A Delsarte–Yudin test of the half-cube in 6 dimensions as a ground state of exp(−2r²) on S⁵

N = 32 classical particles lie on the unit sphere in ℝ⁶, and r is the chord between two. The energy E sums exp(−2r²) over all 496 pairs, and E₀ is its minimum. The candidate is the binary words of length 6 with an even number of ones, with each symbol replaced by ±1 and the whole vector normalized.

Bounds are rounded outwards (lower ones down, upper ones up). Unlike other decimals, differences from a bound (also as percentages) use its printed value.

Words that differ in w places have the inner product 1 − (1/3)w. The partners number C(6, w): 15 at w = 2, 15 at w = 4, 1 at w = 6.

With t = x·y = 1 − r²/2, a pair has f(t) = exp(4t − 4). The zonal polynomials of S⁵ are P₁ = t, P₂ = (6t² − 1)/5, P₃ = (8t³ − 3t)/5, P₄ = (80t⁴ − 48t² + 3)/35, P₅ = (24t⁵ − 20t³ + 3t)/7, … Decimals are calculated from unrounded values, and then rounded.
t | partners n | f | P₂ | P₃ | P₄ | P₅
−1 | 1 | 0.0003354626 | 1 | −1 | 1 | −1
−1/3 | 15 | 0.00482795 | −1/15 | 19/135 | −109/2835 | −29/567
1/3 | 15 | 0.06948345 | −1/15 | −19/135 | −109/2835 | 29/567
So E/N = ½ Σ n f = 0.5575032. The candidate's structure factors S_k = 1 + Σ n P_k are S₁ = 0, S₂ = 0, S₃ = 0, S₄ = 160/189, S₅ = 0, so it's a 3-design. Any configuration's S_k are sums of squares, and for h = Σ c_k P_k,
2E/N = 32c₀ − h(1) + Σ n (f − h) + Σ_(k≥1) c_k S_k.
A bound needs h ≤ f and c₁, c₂, … ≥ 0.

Interpolating f at its own −1, −1/3, −1/3, 1/3, 1/3 gives Newton coefficients 0.0003354626, 0.006738731, 0.0188596, 0.07323568, 0.1193567, and h = 0.05244433 + 0.1583052 P₁ + 0.199214 P₂ + 0.1452362 P₃ + 0.05221857 P₄. It proves E₀/N ≥ 0.5354, and misses the candidate by (c₄S₄)/2 ≈ 0.0221.

In an ideal 4-design, the 31 partners would have Σt = −1, Σt² = 13/3, Σt³ = −1, Σt⁴ = 1. Radau quadrature puts them at −1 and the roots of 8t² + t − 1, that is at −1, −0.4215, 0.2965, with weights 0.44, 13.39, 17.16. Let h touch f nearby. The divided differences of f at −1, −2/5, −2/5, 1/3, 1/3 are
order 0: 0.0003354626, 0.003697864, 0.003697864, 0.06948345, 0.06948345
order 1: 0.005604002, 0.01479145, 0.08970762, 0.2779338
order 2: 0.01531242, 0.1021584, 0.2566721
order 3: 0.06513449, 0.2107005
order 4: 0.1091745
Newton's products expand as
t + 1 = 1 + P₁
(t + 1)(t + 2/5) = 17/30 + (7/5) P₁ + (5/6) P₂
(t + 1)(t + 2/5)² = 23/50 + (267/200) P₁ + (3/2) P₂ + (5/8) P₃
(t + 1)(t + 2/5)²(t − 1/3) = 83/1200 + (39/100) P₁ + (4/5) P₂ + (11/12) P₃ + (7/16) P₄
So h = 0.0521296 + 0.156574 P₁ + 0.1978017 P₂ + 0.1407857 P₃ + 0.04776383 P₄. The slack f − h = (t + 1)(t + 2/5)²(t − 1/3)² f⁽⁵⁾(ξ)/120 is nonnegative, like every derivative of f. Hence E₀/N ≥ (32c₀ − h(1))/2 ≈ (32 × 0.0521296 − 0.595055)/2, and
0.5365 ≤ E₀/N ≤ 0.5576.

These bounds differ by 0.0211, which is 6.0% of the 0.354 saved over random positions. Of the slack, 3.5% comes from t = −1/3 and 96.5% from S₄. The candidate is not a ground state: numerical descent reaches a verified E/N ≤ 0.5462, which is below the candidate's E/N by 0.0113, or 54% of the gap. So 0.5365 ≤ E₀/N ≤ 0.5462.

Lower degrees give 0.24 (degree 1, contacts at −0.032), 0.38 (degree 2, contacts at −1, 0.111) and 0.527 (degree 3, contacts at −0.479, 0.279).